Casimir bounds for a Heisenberg magnet on a graph of eleven sites and 15 bonds

Site i has spin sᵢ and spin vector Sᵢ (ħ = 1). Enclose the lowest eigenvalue E₀ of
  (a) H = S₁·S₂ + S₁·S₃ + 2S₂·S₃ + S₂·S₄ + S₃·S₅ + S₄·S₆ + 2S₄·S₇ + S₅·S₈ + 2S₅·S₉ + 2S₆·S₇ + 2S₆·S₁₀ + 2S₇·S₉ + 2S₈·S₉ + 2S₈·S₁₁ + S₁₀·S₁₁, with all spins 1/2
  (b) H = 4S₁·S₂ + S₁·S₃ + S₂·S₃ + 4S₂·S₄ + 4S₃·S₅ + S₄·S₆ + S₄·S₇ + 4S₅·S₈ + 4S₅·S₉ + S₆·S₇ + 2S₆·S₁₀ + 4S₇·S₉ + S₈·S₉ + 2S₈·S₁₁ + 4S₁₀·S₁₁, with spin 1/2 on sites 1, 4 and 5; 3/2 on sites 2, 3, 6, 7, 8, 9, 10 and 11

Bounds are rounded outwards (lower ones down, upper ones up). Percentages come from the rounded numbers as printed.

(a) Giving each term its own lowest eigenvalue, E₀ ≥ −69/4. Larger blocks can do better, and the addition of angular momenta solves some of them.

If the spins of two groups of sites add up to p ≥ q, the scalar product of their spin vectors is at least −q(p + 1). Allowing stars (a site with some of its neighbours), write H as the sum of the left sides in
  S₄·S₇ ≥ −(1/2)·(3/2) = −3/4
  S₅·S₉ ≥ −3/4
  S₆·S₁₀ ≥ −3/4
  S₂·(S₁ + S₃ + S₄) ≥ −(1/2)·(5/2) = −5/4
  S₃·(S₁ + S₂ + S₅) ≥ −5/4
  S₆·(S₄ + S₇ + S₁₀) ≥ −5/4
  S₇·(S₄ + S₆ + S₉) ≥ −5/4
  S₈·(S₅ + S₉ + S₁₁) ≥ −5/4
  S₉·(S₅ + S₇ + S₈) ≥ −5/4
  S₁₁·(S₈ + S₁₀) ≥ −(1/2)·2 = −1
The shared terms add up: 1 + 1 = 2 for S₄·S₇, S₅·S₉, S₆·S₁₀, S₂·S₃, S₆·S₇, S₇·S₉, S₈·S₉, S₈·S₁₁. So E₀ ≥ −43/4 = −10.75.

Over all pairs of a group with total spin S, Σ Sᵢ·Sⱼ = [S(S+1) − Σ sᵢ(sᵢ+1)]/2. Allowing fully connected groups, write H as the sum of the left sides in
  S₆·S₁₀ ≥ −3/4
  2S₈·S₁₁ ≥ −2·(1/2)·(3/2) = −3/2
  S₂·(S₁ + S₃ + S₄) ≥ −5/4
  S₃·(S₁ + S₂ + S₅) ≥ −5/4
  S₇·(S₄ + S₆ + S₉) ≥ −5/4
  S₉·(S₅ + S₇ + S₈) ≥ −5/4
  S₁₀·(S₆ + S₁₁) ≥ −1
  S₄·S₆ + S₄·S₇ + S₆·S₇ ≥ (3/4 − 3·(3/4))/2 = −3/4
  S₅·S₈ + S₅·S₉ + S₈·S₉ ≥ −3/4
Here 1 + 1 = 2 for S₆·S₁₀, S₂·S₃, S₄·S₇, S₆·S₇, S₇·S₉, S₅·S₉, S₈·S₉. So E₀ ≥ −39/4 = −9.75.

For an upper bound, take the state with
  the singlets S₂·S₃ = S₄·S₇ = S₅·S₉ = S₆·S₁₀ = S₈·S₁₁ = −3/4
  S₁ᶻ = 1/2
A bond between separate factors of the state gives ⟨Sᵢᶻ⟩⟨Sⱼᶻ⟩. This gives ⟨H⟩ = 2·(−3/4) + 2·(−3/4) + 2·(−3/4) + 2·(−3/4) + 2·(−3/4) = −15/2 = −7.5.

Hence −9.75 ≤ E₀ ≤ −7.5, a gap of 30% of the trial energy's depth below the spectrum's mean (at 0). Numerically (uncertified) E₀ ≈ −8.2105, so the lower bound has 68% of the slack.

(b) Term by term, E₀ ≥ −85.

Allowing stars, write H as the sum of the left sides in
  2S₇·S₉ ≥ −2·(3/2)·(5/2) = −15/2
  S₁·(S₂ + S₃) ≥ −(1/2)·4 = −2
  2S₂·(S₁ + S₄) ≥ −2·1·(5/2) = −5
  S₂·(S₁ + S₃ + S₄) ≥ −(3/2)·(7/2) = −21/4
  S₄·(S₂ + S₆ + S₇) ≥ −(1/2)·(11/2) = −11/4
  4S₅·(S₃ + S₈ + S₉) ≥ −4·(1/2)·(11/2) = −11
  S₇·(S₆ + S₉) ≥ −(3/2)·4 = −6
  S₉·(S₇ + S₈) ≥ −6
  2S₁₀·(S₆ + S₁₁) ≥ −2·(3/2)·4 = −12
  2S₁₁·(S₈ + S₁₀) ≥ −12
Here 2 + 1 + 1 = 4 for S₇·S₉, S₂·S₄; 1 + 2 + 1 = 4 for S₁·S₂; 2 + 2 = 4 for S₁₀·S₁₁. So E₀ ≥ −139/2 = −69.5.

Allowing fully connected groups, write H as the sum of the left sides in
  2S₇·S₉ ≥ −15/2
  3S₂·(S₁ + S₄) ≥ −3·1·(5/2) = −15/2
  S₄·(S₂ + S₆ + S₇) ≥ −11/4
  4S₅·(S₃ + S₈ + S₉) ≥ −11
  S₇·(S₆ + S₉) ≥ −6
  S₉·(S₇ + S₈) ≥ −6
  2S₁₀·(S₆ + S₁₁) ≥ −12
  2S₁₁·(S₈ + S₁₀) ≥ −12
  S₁·S₂ + S₁·S₃ + S₂·S₃ ≥ (3/4 − 3/4 − 2·(15/4))/2 = −15/4
Here 2 + 1 + 1 = 4 for S₇·S₉; 3 + 1 = 4 for S₁·S₂, S₂·S₄; 2 + 2 = 4 for S₁₀·S₁₁. So E₀ ≥ −137/2 = −68.5.

For an upper bound, take the state with
  S₂ and S₁ + S₄ (spin 1) coupled to spin 1/2 up, with scalar product −5/2 and ⟨S₁ᶻ⟩ = ⟨S₄ᶻ⟩ = −1/6, ⟨S₂ᶻ⟩ = 5/6
  S₅ and S₃ + S₈ (spin 3) coupled to spin 5/2 down, with scalar product −2 and ⟨S₃ᶻ⟩ = ⟨S₈ᶻ⟩ = −10/7, ⟨S₅ᶻ⟩ = 5/14
  S₆ + S₁₁ (spin 3) and S₁₀ coupled to spin 3/2 up, with scalar product −6 and ⟨S₆ᶻ⟩ = ⟨S₁₁ᶻ⟩ = 6/5, ⟨S₁₀ᶻ⟩ = −9/10
  the singlet S₇·S₉ = −15/4
In a group of sites at its largest spin p, Sᵢ acts as sᵢ/p times the group's spin, and an inner bond gives sᵢsⱼ. The moments follow from a rule: if spins p and q are coupled to total spin S with Sᶻ = S, the first has the mean z component [S(S+1) + p(p+1) − q(q+1)]/(2S + 2). This gives ⟨H⟩ = 4·(−5/4) + (−1/6)·(−10/7) + (5/6)·(−10/7) + 4·(−5/4) + 4·(−1) + (−1/6)·(6/5) + 4·(−1) + 2·(−3) + 4·(−15/4) + 2·(−10/7)·(6/5) + 4·(−3) = −5836/105 ≤ −55.5809.

Hence −68.5 ≤ E₀ ≤ −55.5809, a gap of 23% of the trial energy's depth below the spectrum's mean (at 0).